Hydrogen in a lens-shaped cavity and an electric field

Hard paraboloids keep an electron to r + z < 2 and r − z < 6, with H = −½∇² − 1/r + 0.05z, in atomic units. Enclose E, the lowest level with L_z = 0, in the 3D continuum.

Bounds are rounded outwards (lower ones down, upper ones up), as are the least and greatest ratios before they are added. Gaps come from the printed numbers.

The cavity runs from z = −3 to 1, so the free atom gives E ≥ −0.5 − 0.15.

With ξ = r + z, η = r − z and ψ = f(ξ)g(η), r(H − ε)ψ/ψ = α(ξ) + β(η) − 1, where
  αf = −ξf″ − f′ + (0.0125ξ² − ½εξ)f,
  βg = −ηg″ − g′ + (−0.0125η² − ½εη)g.
For positive f and g that vanish at the wall, min α + min β ≥ 1 proves E ≥ ε, and max α + max β ≤ 1 proves E ≤ ε, since (H − ε)ψ/ψ then has one sign (Barta). Put ξ = 2t in f and η = 6t in g, with derivatives in t from now on. When a quotient's numerator and denominator are expanded in t^j(1 − t)^(n − j), it is a weighted mean of the ratios of their coefficients.

At ε = −0.09:
  αf = −½t f″ − 0.5f′ + (0.09t + 0.05t²)f, and a finite α needs f″(1) = −f′(1),
  f = (1 − t)(66 − 33t + 8t² − t³) = 66 − 99t + 41t² − 9t³ + t⁴,
  α = (49.5 − 26.56t + 8.33t² − 0.93t³ + 0.31t⁴ − 0.05t⁵)/(66 − 33t + 8t² − t³),
  with ratios 49.5/66 ≈ 0.75000, 220.94/297 ≈ 0.74391, 397.09/536 ≈ 0.74084, 359.7/485 ≈ 0.74165, 164.7/220 ≈ 0.74864, 30.6/40 ≈ 0.76500.
  6βg = −t g″ − g′ + (1.62t − 2.7t²)g, and a finite β needs g″(1) = −g′(1),
  g = (1 − t)(25 − 14t + 10t² − 6t³ + t⁴) = 25 − 39t + 24t² − 16t³ + 7t⁴ − t⁵,
  β = (39 − 16.5t − 3.18t² + 29t³ − 36.72t⁴ + 17.82t⁵ − 2.7t⁶)/[6(25 − 14t + 10t² − 6t³ + t⁴)],
  with ratios 39/150 ≈ 0.26000, 217.5/816 ≈ 0.26654, 499.32/1890 ≈ 0.26419, 631.28/2364 ≈ 0.26704, 451.2/1668 ≈ 0.27050, 170.16/624 ≈ 0.27269, 26.72/96 ≈ 0.27833.
Since 0.7408 + 0.2600 > 1, E ≥ −0.09.

At ε = −0.07:
  αf = −½t f″ − 0.5f′ + (0.07t + 0.05t²)f,
  f = (1 − t)(79 − 39t + 9t² − t³) = 79 − 118t + 48t² − 10t³ + t⁴,
  α = (59 − 31.47t + 9.22t² − 1.32t³ + 0.38t⁴ − 0.05t⁵)/(79 − 39t + 9t² − t³),
  with ratios 59/79 ≈ 0.7468, 263.53/356 ≈ 0.7403, 473.34/643 ≈ 0.7361, 427.52/582 ≈ 0.7346, 194.52/264 ≈ 0.7368, 35.76/48 ≈ 0.7450.
  6βg = −t g″ − g′ + (1.26t − 2.7t²)g,
  g = (1 − t)(88 − 45t + 33t² − 22t³ + 4t⁴) = 88 − 133t + 78t² − 55t³ + 26t⁴ − 4t⁵,
  β = (133 − 68.12t + 21.7t² + 63.08t³ − 116.82t⁴ + 64.44t⁵ − 10.8t⁶)/[6(88 − 45t + 33t² − 22t³ + 4t⁴)],
  with ratios 133/528 ≈ 0.2519, 729.88/2898 ≈ 0.2519, 1676.1/6768 ≈ 0.2477, 2128.68/8520 ≈ 0.2498, 1516.42/6036 ≈ 0.2512, 564.24/2262 ≈ 0.2494, 86.48/348 ≈ 0.2485.
Since 0.747 + 0.252 < 1, E ≤ −0.07.

Polynomials fitted to flatten α and β do better, and are checked exactly. Numerical solutions guide the fits and each ε. The ranges are taken at ε ≈ E, and gaps are relative to the free level's binding 1/2. Degree 2 gave no enclosure.
degree | range of α | range of β | lower | upper | relative gap | seconds
3 | 0.021 | 0.096 | −0.20 | −0.01 | 0.38 | 0.2
4 | 1.7e-4 | 0.016 | −0.091 | −0.070 | 0.042 | 0.1
6 | 3.3e-6 | 3.2e-4 | −0.07831 | −0.07792 | 7.8e-4 | 0.1
8 | 2.2e-9 | 1.2e-6 | −0.0780968 | −0.0780953 | 3.0e-6 | 0.2
11 | 2.6e-14 | 7.5e-10 | −0.07809602259 | −0.07809602170 | 1.8e-9 | 0.2
α and β approach the separation constants 0.7438 and 0.2562 (uncertified).

Varying the coefficient of z:
coefficient of z | lower | upper
−0.05 | −0.00784 | −0.00783
0 | −0.04199 | −0.04198
0.05 | −0.07810 | −0.07809
0.1 | −0.11626 | −0.11625
E is concave in that coefficient, so at 0.05 the chords give −0.764 ≤ ⟨z⟩ ≤ −0.722.